Relaxation rate of a birth–death process with saturating self-activation

A count n = 0, 1, 2, … rises by one at rate b(n) = 16 + n/(n + 5) (inflow + saturating self-activation) and falls by one at rate d(n) = 2 min(n, 3) + 4 max(n − 3, 0) (service + impatience). Bound the generator's gap Δ, with no cut-off on n.

Bounds are rounded outwards (lower ones down, upper ones up), and the constant B in Hardy's inequality is rounded up. Percentages come from the printed bounds.

For any observable f, the differences f(n+1) − f(n) decay under a tridiagonal matrix whose row n is −d(n), a(n) = b(n) + d(n+1), −b(n+1). Constants drop out, so its lowest level is Δ. A positive trial vector with successive ratios v(n) gives Chen's Barta-type bound Δ ≥ inf κ(n), κ = a(n) − d(n)/v(n−1) − b(n+1)v(n).
With v = 1, κ = (4n² + 44n + 115)/[(n + 5)(n + 6)] for n ≥ 3, and runs 11/6, 79/42, 107/56, 283/72, 71/18, 87/22, …. Its least value is at n = 0, so Δ ≥ 11/6.

From π(n+1)/π(n) = b(n)/d(n+1), the equilibrium π runs 0.0012, 0.0093, 0.037, 0.10, 0.17, 0.20, 0.18, 0.13, 0.086, 0.048, 0.023, 0.010, 0.0041, …, with median 5. Hardy's inequality gives Δ ≥ 1/(4B), where B is the largest product of a tail's probability and the resistance Σ1/(πb) between it and the median. From the unrounded π, the largest on each side are 0.1497 × 0.9650 for n ≤ 3 and 0.3085 × 0.6465 for n ≥ 7. So Δ ≥ 1/(4 × 0.2) ≥ 1.25.

To force κ ≥ x, take p(n) = b(n+1)v(n) from the pivots p(n) = a(n) − x − b(n)d(n)/p(n−1):
n | b | d | a | p at x = 3.82, rounded down | at 3.83, up
0 | 16 | 0 | 18 | 14.18 | 14.17
1 | 97/6 | 2 | 121/6 | 14.066 | 14.055
2 | 114/7 | 4 | 156/7 | 13.834 | 13.821
3 | 16.375 | 6 | 26.375 | 15.452 | 15.437
4 | 148/9 | 10 | 274/9 | 15.982 | 15.962
5 | 16.5 | 14 | 34.5 | 16.226 | 16.199
6 | 182/11 | 18 | 424/11 | 16.371 | 16.331
7 | 199/12 | 22 | 511/12 | 16.477 | 16.414
8 | 216/13 | 26 | 606/13 | 16.577 | 16.467
9 | 233/14 | 30 | 709/14 | 16.703 | 16.493
10 | 50/3 | 34 | 164/3 | – | 16.479
11 | 16.6875 | 38 | 58.6875 | – | 16.377
12 | 284/17 | 42 | 1066/17 | – | 16.033
13 | 301/18 | 46 | 1201/18 | – | 14.915
14 | 318/19 | 50 | 1344/19 | – | 10.8
15 | 16.75 | 54 | 74.75 | – | −12.83
As p(9) ≥ b(10), continue with v = 1. Then κ(10 + j) − 3.82 ≥ (9j² + 279j + 1910)/[50(j + 15)(j + 16)] ≥ 0, so Δ ≥ 3.82. The pivot −12.83 shows that a finite block has a level at or below 3.83, so Δ ≤ 3.83.

The same two tests, with x optimized:
pivots kept | tail v | Δ ≥ | Δ ≤ | width over the best upper bound | seconds
3 | 1 | 1.90 | 10.5 | 225% | 0.1
5 | 1 | 3.57 | 7.36 | 99% | 0.1
8 | 1 | 3.800 | 4.88 | 28% | 0.1
11 | 1 | 3.8252 | 4.00 | 4.6% | 0.1
14 | 1 | 3.82736 | 3.841 | 0.36% | 0.1
16 | 1 | 3.82744 | 3.8289 | 0.038% | 0.1
19 | 1 | 3.82745 | 3.82749 | 0.0010% | 0.1

So 3.82745 ≤ Δ ≤ 3.82749, a width of 0.0010% of the upper bound. Hardy reaches 33% of that bound, and v = 1 reaches 48%. The test function n has ⟨b⟩/Var n ≈ 16.5/4.30, about 1.00 times that bound (uncertified).